Exactly solvable pieces for the spin-3/2 Heisenberg model on the Kekulé honeycomb lattice, J = (1, 1/2)

Spins 3/2 sit on the infinite Kekulé honeycomb lattice. Its 2D cell has six sites (A1 to A6), and A6(0,−1) is A6 shifted by (0,−1) cells. Each cell's nine bonds form two symmetry classes:
class 1, J₁ = 1: A1–A2, A1–A4, A2–A3, A3–A6, A4–A5, A5–A6 (making hexagons)
class 2, J₂ = 1/2: A1–A6(0,−1), A2–A5(1,−1), A3–A4(1,0) (making dimers)
H = Σ J Sᵢ·Sⱼ counts each bond once, with ħ = 1. Bound the ground-state energy per site, e.

Decimal bounds are rounded outwards (lower ones down, upper ones up). Gaps and percentages come from the printed numbers.

Let cₖ be the mean of ⟨S·S⟩ over class k. The classes have 1 and 1/2 bonds per site, so e = c₁ + (1/4)c₂. An operator inequality on a small piece, averaged over its symmetry copies, constrains c₁ and c₂ in any state. Minimizing e under such constraints gives a lower bound. A piece's sites are numbered as listed, and a sum of spins shares its letter with its quantum number.

Single bonds allow −15/4 ≤ c₁, c₂ ≤ 9/4, so e ≥ −75/16, with the optimum c = (−15/4, −15/4).

Stars.
(a) On the two-arm star {A1, A2, A4}, K = S₂+S₃ and T = S₁+K give S₁·K = (1/2)T(T+1) − (1/2)K(K+1) − 15/8, with minimum −6 at (K, T) = (3, 3/2) (next −9/2 at (2, 1/2), then −7/2 at (3, 5/2)). Its two bonds of class 1 give 2c₁ ≥ −6, which the last optimum's −15/2 violates.
(b) On the three-arm star {A1, A2, A4, A6(0,−1)}, K = S₂+S₃+S₄ and T = S₁+K give S₁·K = (1/2)T(T+1) − (1/2)K(K+1) − 15/8, with minimum −33/4 at (K, T) = (9/2, 3) (next −27/4 at (7/2, 2), then −21/4 at (5/2, 1)). Its bonds 1–2, 1–3 (class 1) and 1–4 (class 2) give 2c₁ + c₂ ≥ −33/4, which the last optimum's −45/4 violates.
By (a) and (b), e = (1/4)(2c₁) + (1/4)(2c₁ + c₂) ≥ −3/2 − 33/16 = −57/16, now at c = (−3, −9/4).

Trial states give upper bounds.
Put A2, A4 and A6 down and A1, A3 and A5 up in every cell. Then 6 of 6 and 3 of 3 bonds are antiparallel, so c = (−9/4, −9/4) and e ≤ −45/16 = −2.8125.
On each antiparallel bond, with i up and j down, now apply exp(−2iθ SˣᵢSʸⱼ), and write s = sin θ, u = cos θ. These gates commute, and a partner of spin S shortens a site's mean spin by u^(2S). Summing 2S over a site's partners gives m = 9. With g = uᵐ⁻¹, a gated bond's ⟨S·S⟩ is multiplied by gᵢgⱼ + s(gᵢ + gⱼ):
  c₁ = −(9/4)u¹⁶ − (9/2)su⁸
  c₂ = −(9/4)u¹⁶ − (9/2)su⁸
At s = 0.12, c ≈ (−2.5131, −2.5131) and e ≤ −3.1413.

Each row keeps the pieces above it, except in the last column. Gaps run from the exact fractions above to the −3.1413 of the gated state, relative to its magnitude.
pieces added | inequalities kept for these pieces (the strongest for each left side) | e ≥ | gap | e ≥ from these and single bonds
single bonds | 4 | −4.6875 | 49% | −4.6875
stars | 3 | −3.5625 | 13% | −3.5625
Of the inequalities kept in all rows together, one isn't printed above, as no bound in the table needs it.

So −3.5625 ≤ e ≤ −3.1413. The gated state leaves slack 0.9738 in (a) and 0.7107 in (b). Multiplied by 1/4 and 1/4, that is 58% and 42% of the gap of 0.4212. With e ≤ −3.1413, the inequalities above force −3.000 ≤ c₁ ≤ −2.203; c₂ ≤ −0.565.

Varying J₂ alone needs no new inequality. The bound is then a broken line:
J₂ | optimal c | e ≥
0 to 1 | (−3, −9/4) | −3 − (9/8)J₂
1 to 2 | (−9/4, −15/4) | −9/4 − (15/8)J₂